A three-state model of the quadrupole moment Θ_zz of IF, bounded by hand

IF has a bond of 1.92 Å, with z pointing from I to F. Take the Coulomb Hamiltonian Ĥ of 6 electrons (28 more are frozen) in 9 orbitals: 7σ² 4π⁴ of Hartree–Fock (RHF) in def2-TZVP (whose core potential replaces a further 28 electrons, not counted in the labels), and the span of their 6 most occupied MP2 natural virtuals. A is the quadrupole moment Θ_zz, ½Σq(3z² − r²) over all charges q, about the centre of nuclear charge (in ea₀²).

Keep only the RHF determinant Φ and the normalized parts 4π² → 2δ² of ĤΦ and 7σ → 9σ of AΦ. In that order, rounding defines a finite model. With rows separated by semicolons, the energy above Φ's, in 0.01 Eh, is
H = [0, 17, 0; 17, 137, 0; 0, 0, 112],
and A = −0.008 + 0.1B, with
B = [0, 0, 36; 0, 26, 0; 36, 0, 57].
Enclose ⟨B⟩ in the lowest eigenvector ψ of H, whose eigenvalue is E₀. Bounds are rounded outwards.

The bounds on s² and 2sΔ, and the second proof's energy U, are rounded up before they are used. Widths and the percentage come from the printed numbers.

Without its first row and column, H has Gershgorin discs that start at 137 and 112. By interlacing, its second eigenvalue is at least β = 112. The discs of B give −36 ≤ B ≤ 93. A trial vector with mean energy U and variance σ² is within an angle of ψ whose sine s obeys s² ≤ σ²/(σ² + (β − U)²). If B has mean b and variance Δ² in it, splitting ψ along and across it gives b − 2sΔ − s²(b + 36) ≤ ⟨B⟩ ≤ b + 2sΔ + s²(93 − b).

Φ itself has U = b = 0, σ² = 17² = 289 and Δ² = 36² = 1296. So s² ≤ 289/(289 + 112²) ≈ 0.0226, 2sΔ ≤ 10.9, and ⟨B⟩ lies in [−12, 14].

First-order perturbation theory gives (1, −17/137, 0/112), and 20 times that rounds to v = (20, −2, 0). Then v·v = 404, Hv = (−34, 66, 0) and Bv = (0, −52, 720), so U = −812/404 ≈ −2.00990, σ² = 5512/404 − U² ≈ 9.6039, b = 104/404 ≈ 0.257 and Δ² = 521104/404 − b² ≈ 1290. So s² ≤ 9.6039/(9.6039 + 114.01²) ≈ 0.000739, 2sΔ ≤ 1.96, and ⟨B⟩ lies in [−1.8, 2.3].

Correcting each entry but the first by its residual over H_ii − U gives (20, −2 − 62/139, 0/114), and 5 times that rounds to v = (100, −12, 0). Then v·v = 10144, Hv = (−204, 56, 0) and Bv = (0, −312, 3600), so U = −21072/10144 ≈ −2.0772871, σ² = 44752/10144 − U² ≈ 0.096550, b = 3744/10144 ≈ 0.369 and Δ² = 13057344/10144 − b² ≈ 1287. So s² ≤ 0.096550/(0.096550 + 114.077²) ≈ 7.42×10⁻⁶, 2sΔ ≤ 0.196, and ⟨B⟩ lies in [0.17, 0.57].

Correcting each entry but the first by its residual over H_ii − U gives (100, −12 − 31.1/139.1, 0/114.1), and 5 times that rounds to v = (500, −61, 0). Then v·v = 253721, Hv = (−1037, 143, 0) and Bv = (0, −1586, 18000), so U = −527223/253721 ≈ −2.07796359, σ² = 1095818/253721 − U² ≈ 0.0010555, b = 96746/253721 ≈ 0.381 and Δ² = 326515396/253721 − b² ≈ 1287. So s² ≤ 0.0010555/(0.0010555 + 114.078²) ≈ 8.12×10⁻⁸, 2sΔ ≤ 0.0205, and ⟨B⟩ lies in [0.360, 0.402].

A second proof needs no gap. If H + λB − L is positive, its mean in ψ gives λ⟨B⟩ ≥ L − E₀ ≥ L − U, with U = −2.07796 from the last v. Each L is just under the lowest eigenvalue of H + λB, found numerically, at the best of 12 round λ of each sign. For λ = 0.001 and L = −2.07761 that matrix is [2.07761, 17, 0.036; 17, 139.10361, 0; 0.036, 0, 114.13461]. Eliminating from the last row up, exactly but shown rounded, leaves [2.077599, 17; 17, 139.10361], and finally 2.077599 − 17²/139.10361 ≈ 1×10⁻⁵. All pivots are positive, so ⟨B⟩ ≥ (−2.07761 + 2.07796)/0.001 = 0.35.

For λ = −0.001 and L = −2.07837 that matrix is [2.07837, 17, −0.036; 17, 139.05237, 0; −0.036, 0, 114.02137]. Eliminating from the last row up, exactly but shown rounded, leaves [2.078359, 17; 17, 139.05237], and finally 2.078359 − 17²/139.05237 ≈ 5×10⁻⁶. All pivots are positive, so ⟨B⟩ ≤ (−2.07837 + 2.07796)/(−0.001) = 0.41.

The first proof's best interval is 1.4 times narrower than the second's. Together they put ⟨B⟩ in [0.36, 0.402], and this model's ⟨A⟩ in [0.028, 0.0322] ea₀². Diagonalization (uncertified) gives E₀ = −2.07797, a second eigenvalue of 112.0 against β = 112, and ⟨B⟩ = 0.383, of whose size the width is 11%. With all ¹A₁ states of these orbitals, ⟨A⟩ would be 0.33; the bounds cover neither the truncation nor the rounding.